Casimir bounds for Ni₁₂ as a 12-site fragment of the honeycomb lattice

All 12 sites are Ni²⁺ (s = 1). H = Σ J Sᵢ·Sⱼ over 12 bonds (model values, cm⁻¹):
J = 20 on 4–5, 5–7, 7–9, 9–10, 11–12
J = 12 on 2–4, 5–6, 8–10, 9–11
J = −8 on 1–2, 2–3, 6–8
Bound E₀, the lowest of its 531,441 energies, by splitting H into solvable pieces.

Bounds are rounded outwards (lower ones down, upper ones up). Gaps, the slack and its shares come from the printed numbers.

If H is a sum of pieces, E₀ is at least the sum of their lowest eigenvalues. S(A) sums the spins on the sites A, so S(A)² = Σ s(s+1) + 2Σ Sᵢ·Sⱼ. Two such spins of sizes a and b, coupled to c (written a ⊗ b → c), have S(A)·S(B) = [c(c+1) − a(a+1) − b(b+1)]/2. Images are under (1 3).

Minimizing each bond, E₀ ≥ −3×8×1×1 − 4×12×1×(1 + 1) − 5×20×1×(1 + 1) = −320. That would need S₅·S(4,6,7) = −3×2 = −6, below its minimum −4.

A star is a site with some of its neighbours. A linear program shares the couplings among stars:
  8 S₅·S(4,6,7) ≥ −8×1×(3 + 1) = −32
  12 S₉·S(7,10,11) ≥ −12×1×(3 + 1) = −48
  12 S₄·S(2,5) ≥ −12×1×(2 + 1) = −36
  4 S₅·S(6,7) ≥ −4×1×(2 + 1) = −12
  8 S₇·S(5,9) ≥ −8×1×(2 + 1) = −24
  8 S₁₀·S(8,9) ≥ −8×1×(2 + 1) = −24
  −8 S₁·S₂ ≥ −8×1×1 = −8; likewise S₂·S₃
  −8 S₆·S₈ ≥ −8×1×1 = −8
  4 S₈·S₁₀ ≥ −4×1×(1 + 1) = −8
  20 S₁₁·S₁₂ ≥ −20×1×(1 + 1) = −40
Pairs in several pieces get their full J: 12 + 8 = 20 on 4–5, 7–9, 9–10; 8 + 4 = 12 on 5–6, 8–10; 2×8 + 4 = 20 on 5–7 (and pairs equivalent by symmetry). So E₀ ≥ −32 − 48 − 36 − 12 − 24 − 24 − 2×8 − 8 − 8 − 40 = −248.

Any state's mean energy bounds E₀ from above. A collinear state with 4, 6, 7, 10, 11 down frustrates 6–8 and gives −5×20 − 4×12 − 2×8 + 8 = −156. In a coupled state Sᵢ acts as gᵢS(A) (projection theorem), with g = 1 at first. Joining A to B adds the energy K times the product S(A)·S(B), where K = Σ J gᵢgⱼ over the bonds between them:
  Align S(1,2,5) to 3: g = 1/3, inner bonds −8×1 = −8.
  Align S(4,6) to 2: g = 1/2.
  Align S(8,9) to 2: g = 1/2.
  S₁₁ with S₁₂, 1 ⊗ 1 → 0: product (0 − 2 − 2)/2 = −2, K = 20, energy −40.
  S(8,9) with S₁₀, 2 ⊗ 1 → 1: product (2 − 6 − 2)/2 = −3, K = 12×(1/2) + 20×(1/2) = 16, energy −48; g scales by (6 − 3)/2 = 3/2 and −1/2.
  S(1,2,5) with S(4,6), 3 ⊗ 2 → 1: product (2 − 12 − 6)/2 = −8, K = 2×12×(1/3)×(1/2) + 20×(1/3)×(1/2) = 22/3, energy −176/3; g scales by (12 − 8)/2 = 2 and −1.
  S(1,2,4,5,6) with S(8,9,10), 1 ⊗ 1 → 2: product (6 − 2 − 2)/2 = 1, K = −8×(−1/2)×(3/4) = 3, energy 3; g scales by 1/2 and 1/2.
  S(1,2,4,5,6,8,9,10) with S₇, 2 ⊗ 1 → 1: product (2 − 6 − 2)/2 = −3, K = 20×(1/3) + 20×(3/8) = 85/6, energy −42.5; g scales by (6 − 3)/2 = 3/2 and −1/2.
  S(1,2,4…10) with S₃, 1 ⊗ 1 → 2: product (6 − 2 − 2)/2 = 1, K = −8×(1/2) = −4, energy −4.
So E₀ ≤ −8 − 40 − 48 − 176/3 + 3 − 42.5 − 4 = −1189/6, with S = 2 carried by S(1…10).

method | certified E₀ | relative gap to −217.51
12 bonds | ≥ −320.00 | 47%
+ 18 stars | ≥ −248.00 | 14%
+ mixtures of S(A)², S(B)², S(A)·S(B) on pairs, ≤ 6 connected sites, stars or bicliques (0.2 s) | ≥ −245.96 | 13%
SDP, ⟨O†O⟩ ≥ 0 for O linear in the spins (56 moments, <0.1 s) | ≥ −322.44 | 48%
SDP, O quadratic (1707 moments, 2 s) | ≥ −221.16 | 1.7%
collinear | ≤ −156.00 | 28%
coupled | ≤ −198.16 | 8.9%
matrix-product state (80 multiplets kept, S = 1, 1 s) | ≤ −217.51 | 0

Uncertified ⟨Sᵢ·Sⱼ⟩, averaged over images, in the matrix-product state (coupled state in brackets): 0.933 (0.750) on 1–2, −1.407 (−1.333) on 2–4, −1.336 (−1.333) on 4–5, −1.122 (−1.333) on 5–6, −1.250 (−1.000) on 5–7, 0.627 (−0.375) on 6–8, −1.303 (−1.125) on 7–9, −1.291 (−1.500) on 8–10, −1.357 (−1.500) on 9–10, −0.758 (0.000) on 9–11, −1.885 (−2.000) on 11–12. The last split's slack, −217.51 + 248 = 30.49, divides among its pieces by how far their means in that state (from unrounded correlations) exceed their minima:
piece | mean | minimum | share with images
12 S₉·S(7,10,11) | −41.0 | −48 | 23%
8 S₇·S(5,9) | −20.4 | −24 | 12%
12 S₄·S(2,5) | −32.9 | −36 | 10%
−8 S₆·S₈ | −5.0 | −8 | 10%
8 S₁₀·S(8,9) | −21.2 | −24 | 9%
4 S₈·S₁₀ | −5.2 | −8 | 9%
4 S₅·S(6,7) | −9.5 | −12 | 8%
8 S₅·S(4,6,7) | −29.7 | −32 | 8%
20 S₁₁·S₁₂ | −37.7 | −40 | 8%
−8 S₁·S₂ | −7.46 | −8 | 4%
Rounding makes the shares total 101%.